Whole electrons as constraints: SO²⁺ as its bond stretches, (6e, 6o)

The bond length is set to r = 1.38, 2.8, 3.4 and 4.4 Å. At each point H is the Coulomb Hamiltonian of 6 electrons in the 6 active orbitals of a ¹A₁ CASSCF/cc-pVDZ solution, with 8 inner orbitals (6 a₁, 1 b₁, 1 b₂) kept full. This finite model is defined by its integrals in double precision, and its lower bounds say nothing about the continuum.

The active orbitals are rotated to diagonalize their Löwdin population on one side of the bond, A (S), assigned to A if that exceeds ½, and made natural within each side. At 4.4 Å, A has orbitals 1, 2 and 3 of these (C2v labels):
1 (b₁): S 3pπ
2 (b₂): S 3pπ
3 (a₁): S 3pσ
4 (a₁): O 2pσ
5 (b₁): O 2pπ
6 (b₂): O 2pπ

E(r) is H's lowest singlet eigenvalue, in millihartree (mEh) from −471.418 hartree, and the stretching energy is E(4.4 Å) − E(1.38 Å). Do the density-matrix lower bounds share out fractions of an electron, and what does it buy to forbid that?

Energy bounds are rounded outwards (lower ones down, upper ones up). The gaps and percentages that follow come from the printed numbers, and are rounded up where marked ≤.

⟨H⟩ is linear in the one- and two-electron density matrices (the moments), so its minimum under conditions that every state obeys is a lower bound, here certified in interval arithmetic. The minimizing moments are called the optimum. With annihilators a, occupations n = a†a and their total N, ⟨B†B⟩ ≥ 0 for any linear combination B of monomials aa (D), a†a† (Q) or a†a (G). For aaa (T1) or a†aa (T2), the three-electron terms cancel in ⟨B†B + BB†⟩ ≥ 0. The moments are spin-invariant, and obey the sum rules ⟨X(N − 6)⟩ = ⟨XS_z⟩ = 0 for X = 1 or a†a.

A count K, meaning a sum of occupations with integer coefficients, has integer eigenvalues, so ⟨(K − j)(K − j − 1)⟩ ≥ 0 for every whole j. This cut is linear in the moments. It says that if ⟨K⟩ has the fractional part f, then K's variance is at least f(1 − f), where G only asks for 0.

Full CI gives a numerically exact trial state Ψ, and a stretching energy of 30.658 mEh. Each lower bound below is followed by its gap to the trial energy, as a share of that. N_A counts the active electrons on A, and is listed by its mean and variance (rounded and uncertified). A ! marks a variance that no state could have.
r | E ≤ | N_A in Ψ | E ≥ by DQG | its N_A | E ≥ by DQG+T1+T2 | its N_A
1.38 Å | −0.209 | 2.504, 0.710 | −6.95 (22%) | 2.508, 0.673 | −1.674 (4.8%) | 2.505, 0.700
2.8 Å | 91.716 | 2.976, 0.029 | 83.01 (28%) | 2.895, 0.032 ! | 88.70 (9.8%) | 2.909, 0.026 !
3.4 Å | 63.643 | 2.998, 0.003 | 60.70 (9.6%) | 2.931, 0.005 ! | 61.59 (6.7%) | 2.931, 0.003 !
4.4 Å | 30.449 | 3.000, 0.000 | 28.42 (6.6%) | 2.935, 0.000 ! | 28.492 (6.4%) | 2.936, 0.000 !
So at 4.4 Å, DQG and DQG+T1+T2 share the charge between the sides as no state or mixture of states could.

At 4.4 Å, Ψ has the leading weights |111111⟩ 1.00 (digits are occupations), and the mean occupations 1.00, 1.00, 1.00, 1.00, 1.00, 1.00. The DQG optimum has 0.97, 0.97, 1.00, 1.04, 1.01, 1.01. A search over coefficients 0 and ±1 now adds, one at a time, cuts that are violated by over 0.001 (n with no arrow counts both spins). Each line describes the optimum under the cuts above it, only the first few are shown, and a sum marked ≈ was taken before rounding.

From DQG, where E ≥ 28.42:
K = N_A = n₁ + n₂ + n₃ has the mean 0.968 + 0.968 + 0.999 ≈ 2.935 and, from its terms' variances and covariances, the variance 0.031 + 0.031 + 0.001 + 2(−0.031 + 0.000 + 0.000) ≈ 0.000, below 0.935×0.065 = 0.061 (in Ψ, 3.000 and 0.000). Imposing ⟨(K − 2)(K − 3)⟩ ≥ 0 gives E ≥ 30.439, with 99.5% of the gap closed.

From DQG+T1+T2, where E ≥ 28.492:
K = N_A = n₁ + n₂ + n₃ has the mean 2.936 and the variance 0.000, below 0.936×0.064 = 0.060 (in Ψ, 3.000 and 0.000). Imposing ⟨(K − 2)(K − 3)⟩ ≥ 0 gives E ≥ 30.447, with 99.9% of the gap closed.

At 2.8 Å, the orbitals are 1 [S 3pπ, b₁], 2 [S 3pπ, b₂], 3 [S 3pσ, a₁], 4 [O 2pσ, a₁], 5 [O 2pπ, b₁] and 6 [O 2pπ, b₂], with the first 3 on A. Ψ has the leading weights |111111⟩ 0.971, |110211⟩ 0.025, |112011⟩ 0.0025, |011121⟩ 0.00085, and the mean occupations 1.00, 1.00, 0.98, 1.02, 1.00, 1.00. The DQG optimum has 0.99, 0.99, 0.92, 1.08, 1.01, 1.01.

From DQG, where E ≥ 83.01:
K = N_A = n₁ + n₂ + n₃ has the mean 0.988 + 0.988 + 0.920 ≈ 2.895 and, from its terms' variances and covariances, the variance 0.012 + 0.012 + 0.075 + 2(0.009 − 0.021 − 0.021) ≈ 0.032, below 0.895×0.105 = 0.094 (in Ψ, 2.976 and 0.029). Imposing ⟨(K − 2)(K − 3)⟩ ≥ 0 gives E ≥ 87.26, with 49% of the gap closed.

From DQG+T1+T2, where E ≥ 88.70:
K = N_A = n₁ + n₂ + n₃ has the mean 2.909 and the variance 0.026, below 0.909×0.091 = 0.083 (in Ψ, 2.976 and 0.029). Imposing ⟨(K − 2)(K − 3)⟩ ≥ 0 gives E ≥ 90.847, with 71% of the gap closed.

The lower bounds after a few rounds of such cuts, with the share of each gap that the cut for N_A alone closes, and that all of them close (– if the search found none violated by over 0.001, or there was no gap):
r | DQG and cuts | N_A alone | all cuts | DQG+T1+T2 and cuts | N_A alone | all cuts
1.38 Å | −6.95 (22%) | – | – | −1.674 (4.8%) | – | –
2.8 Å | 87.26 (15%) | 49% (E ≥ 87.26) | 49% | 90.847 (2.8%) | 71% (E ≥ 90.847) | 71%
3.4 Å | 63.117 (1.7%) | 82% (E ≥ 63.117) | 82% | 63.577 (0.22%) | 97% (E ≥ 63.577) | 97%
4.4 Å | 30.439 (0.033%) | 99.5% (E ≥ 30.439) | 99.5% | 30.447 (≤ 0.0066%) | 99.9% (E ≥ 30.447) | 99.9%

At 4.4 Å, DQG with cuts (0.5 s, the whole search included) is tighter than DQG+T1+T2 without (0.7 s). In this orbital space the stretching energy is at least 28.42 − (−0.209) = 28.629 mEh by DQG, and at least 30.447 − (−0.209) = 30.656 by DQG+T1+T2 and cuts.